Entropy of multiple bonds with restricted valence on the square lattice

Each edge of the infinite square lattice has a bond order from 0 to 3, and the four orders at a vertex must sum to 3, 4 or 5. All such assignments have weight 1. Bound κ = lim Z^(1/N), where Z sums these weights on a rectangle of N vertices, with the outgoing edges free. The entropy per vertex is ln κ.

Bounds are rounded outwards (lower ones down, upper ones up), and the gaps between them come from the printed numbers.

Let λₙ and μₙ be the growth factors of Z per row on an open strip and on a cylinder, with rows of n vertices. Building Z column by column instead uses a matrix S that is symmetric, because the weights are mirror symmetric. Rayleigh's principle for S, with half of a strip as trial vector, gives κ^(n−m) ≥ λₙ/λₘ for even m < n, and tr Sⁿ gives κⁿ ≤ μₙ for even n (Calkin–Wilf).

Each growth factor is the top eigenvalue of a transfer matrix T, in which a row stands for the n edges that lead to the next. Rows equivalent under spatial symmetry form one class. Entry (i, j) sums the weights of all rows of class j that can follow one of class i. Rows that are forbidden, or that nothing can follow, are left out.

With no vertices a row is one free edge, so λ₀ = 4.
Strip of 1, on 0, 1, 2, 3: T = [9 10 9 6; 10 9 6 3; 9 6 3 1; 6 3 1 0] maps (25, 22, 16, 9) to (643, 571, 414, 232), so 643/25 ≤ λ₁ ≤ 571/22. Numerically, λ₁ ≈ 25.830.
Strip of 2, on 00, 01, 02, 03, 11, 12, 13, 22, 23, 33: T = [23 46 36 20 26 46 30 23 34 14; 23 44 33 19 23 38 24 17 23 8; 18 33 27 18 15 24 16 9 11 3; 10 19 18 14 7 11 8 3 3 0; 26 46 30 14 23 34 18 14 16 5; 23 38 24 11 17 23 11 8 8 2; 15 24 16 8 9 11 5 3 2 0; 23 34 18 6 14 16 6 5 4 1; 17 23 11 3 8 8 2 2 1 0; 14 16 6 0 5 4 0 1 0 0] maps (27, 24, 17, 9, 23, 17, 10, 14, 9, 6) to (4909, 4317, 3055, 1655, 4099, 3128, 1829, 2563, 1602, 1061), so 1061/6 ≤ λ₂ ≤ 3128/17. Numerically, λ₂ ≈ 180.89.
Cylinder of 2, joined both ways round, on 00, 01, 02, 03, 11, 12, 13, 22, 23, 33: T = [9 14 8 0 10 14 6 9 10 6; 7 14 7 3 7 12 5 5 8 3; 4 7 9 5 3 5 6 2 3 1; 0 3 5 6 0 2 3 0 1 0; 10 14 6 0 9 10 4 6 6 3; 7 12 5 2 5 8 3 3 4 1; 3 5 6 3 2 3 3 1 1 0; 9 10 4 0 6 6 2 3 2 1; 5 8 3 1 3 4 1 1 1 0; 6 6 2 0 3 2 0 1 0 0] maps (13, 11, 6, 2, 11, 8, 4, 8, 5, 4) to (711, 578, 325, 108, 605, 436, 207, 411, 255, 213), so 255/5 ≤ μ₂ ≤ 605/11. Numerically, μ₂ ≈ 53.545.

Each eigenvalue lies between a Rayleigh quotient and the largest ratio (Tv)ᵢ/vᵢ of a positive vector (Collatz–Wielandt), and what follows uses those enclosures unrounded, or the exact values. The table takes the best m, and gives the least gap so far in ln κ over the entropy, Δ ≈ 1.94 per vertex. The time at n = 5 includes finding μ₅.
n | m | κ ≥ | κ ≤ | gap/Δ | time
1 | 0 | 6.4573 | – | – | <0.01 s
2 | 0 | 6.7247 | 7.3175 | 4.4% | <0.01 s
3 | 2 | 6.9509 | – | 2.6% | <0.01 s
4 | 2 | 6.9589 | 6.9911 | 0.24% | <0.01 s
5 | 4 | 6.9657 | – | 0.19% | 0.03 s
6 | 4 | 6.9660 | 6.9694 | 0.025% | 0.1 s
7 | 6 | 6.9662 | – | 0.024% | 0.1 s
8 | 6 | 6.96627 | 6.96678 | 0.0038% | 2 s
9 | 8 | 6.96628 | – | 0.0037% | 3 s

Parity matters here: λ₂/λ₁ = 7.003 exceeds κ and μ₃^(1/3) = 6.889 is below κ. The trial vector may also weight the states 0, 1, 2, 3 along each side of the strip: (4, 4, 3, 2) lifts √(λ₂/λ₀) from 6.7247 to 6.9340, and (2, 4, 2, 1) lifts √(λ₄/λ₂) from 6.95899 to 6.96598.

Altogether 6.96628 ≤ κ ≤ 6.96678, so 1.941081 ≤ ln κ ≤ 1.941154. With activities exp(∓0.02/2) for state 3, μ₈ gives κ ≤ 6.95556 and κ ≤ 6.97810. By convexity, with κ ≥ 6.96628, its share ρ of the edges obeys 0.0770 ≤ ρ ≤ 0.0848.